Saturation field of competing exchange on the triakis triangular lattice with centred triangles, J = (1, −1, 1, 1)

Spins 1/2 sit on the infinite triakis triangular lattice with centred triangles. Its 2D cell has nine sites (A, B1, B2, C1 to C6), and A(1,0) is A shifted by (1,0) cells. Each cell's 27 bonds form four symmetry classes:
class 1, J₁ = 1: A–A(1,0), A–A(0,1), A–A(1,−1) (making a connected net)
class 2, J₂ = −1: A–B1, A–B1(−1,0), A–B1(0,−1), A–B2, A–B2(0,−1), A–B2(1,−1) (making a connected net)
class 3, J₃ = 1: A–C1, A–C1(1,−1), A–C2, A–C2(0,−1), A–C3, A–C3(0,−1), A–C4(−1,0), A–C4(0,−1), A–C5, A–C5(−1,0), A–C6, A–C6(1,0) (spokes, making a connected net)
class 4, J₄ = 1: B1–C2, B1–C4, B1–C5, B2–C1, B2–C3, B2–C6(0,1) (spokes, making three-arm stars)
H = Σ J Sᵢ·Sⱼ − h Σ Sᶻᵢ counts each bond once, with ħ = 1. Bound h*, the least h at which the fully polarized state is a ground state.

Bounds are rounded outwards (lower ones down, upper ones up). Gaps come from the printed bounds.

Let p₁, p₂, p₃, p₄ average the singlet projector Π = 1/4 − S·S by class, and n average ν = 1/2 − Sᶻ. A cell's energy exceeds the polarized state's by −3p₁ + 6p₂ − 12p₃ − 6p₄ + 9hn. Since 0 ≤ Πᵢⱼ ≤ νᵢ + νⱼ, and the antiferromagnetic couplings sum to 18 at A, 3 at B1 and 3 at C1, h* ≤ 18.

Give a magnon, or one flipped spin, the amplitudes u = 11, 1, −1, 0, 0, 0, 0, −2, −2 on A, B1, B2, C1, C2, C3, C4, C5, C6, changing sign with each step along the second axis. A bond's Π is then (Δu)²/2, and by class Σ(Δu)² is 2 × 22² = 968, 4 × 10² + 2 × 12² = 688, 8 × 11² + 4 × 13² = 1644 and 4 × 1² + 2 × 3² = 22. So h* ≥ (968 − 688 + 1644 + 22)/(2 × 131) = 973/131 > 7.427.

This optimized state lies below the polarized one for h under its entry, by interval arithmetic.
state | h* ≥
one magnon, with Bloch phases (120°, −120°) per cell | 7.740
A search for compact bound states of two, three or four magnons found none that beats one magnon.

Spread the coefficients of −3p₁ + 6p₂ − 12p₃ − 6p₄ + 9hn over a cluster to make an operator W, perhaps with added terms whose weights cancel over equivalent places. If W ≥ 0, then summing its symmetry copies shows that no state lies below the polarized one, so h* ≤ h. Here is one of 12 clusters tried with tuned weights, the best trade-off of bound and simplicity in its size range:
I, B1 with five of its six neighbours: B1, A, A(1,0), A(0,1), C2, C5
The table has the best h at which a search by Newton's method certified each, to 0.001, with the number of free weights in brackets.
cluster | sites | equal weights | tuned weights | added pair terms | added three-site terms | gap relative to 7.740 | seconds
I | 6 | 10.072 | 7.741 (4) | 7.741 (10) | 7.741 (24) | 0.013% | 0.4

At h = 7.75, number the sites of I from 1 to 6 and share out these weights evenly:
Π, class 1, total −3: −2.16 over 2–3, 2–4; −0.84 over 3–4
Π, class 2, total 6: 1.84 over 1–2; 4.16 over 1–3, 1–4
Π, class 3, total −12: −6 over 2–5, 2–6; −6 over 3–6, 4–5
Π, class 4, total −6: −6 over 1–5, 1–6
ν, A sites, total 7.75: 3.82 over 2; 3.93 over 3, 4
ν, B sites, total 15.5: 15.5 over 1
ν, C sites, total 46.5: 46.5 over 5, 6
With 1 to 6 flipped spins, W's lowest levels are 0.0017, 1.2, 3.9, 14, 41, 70. Interval Cholesky factorization proves W ≥ 0.0016 outside the polarized state, where it vanishes, so h* ≤ 7.75. The table's 7.741 comes from a separate certificate at that h, with the weights tuned to seven decimals.

The best upper bound is the table's entry for I with tuned weights, whose certificate isn't printed. So 7.740 ≤ h* ≤ 7.741. The two sides are only 0.001 apart.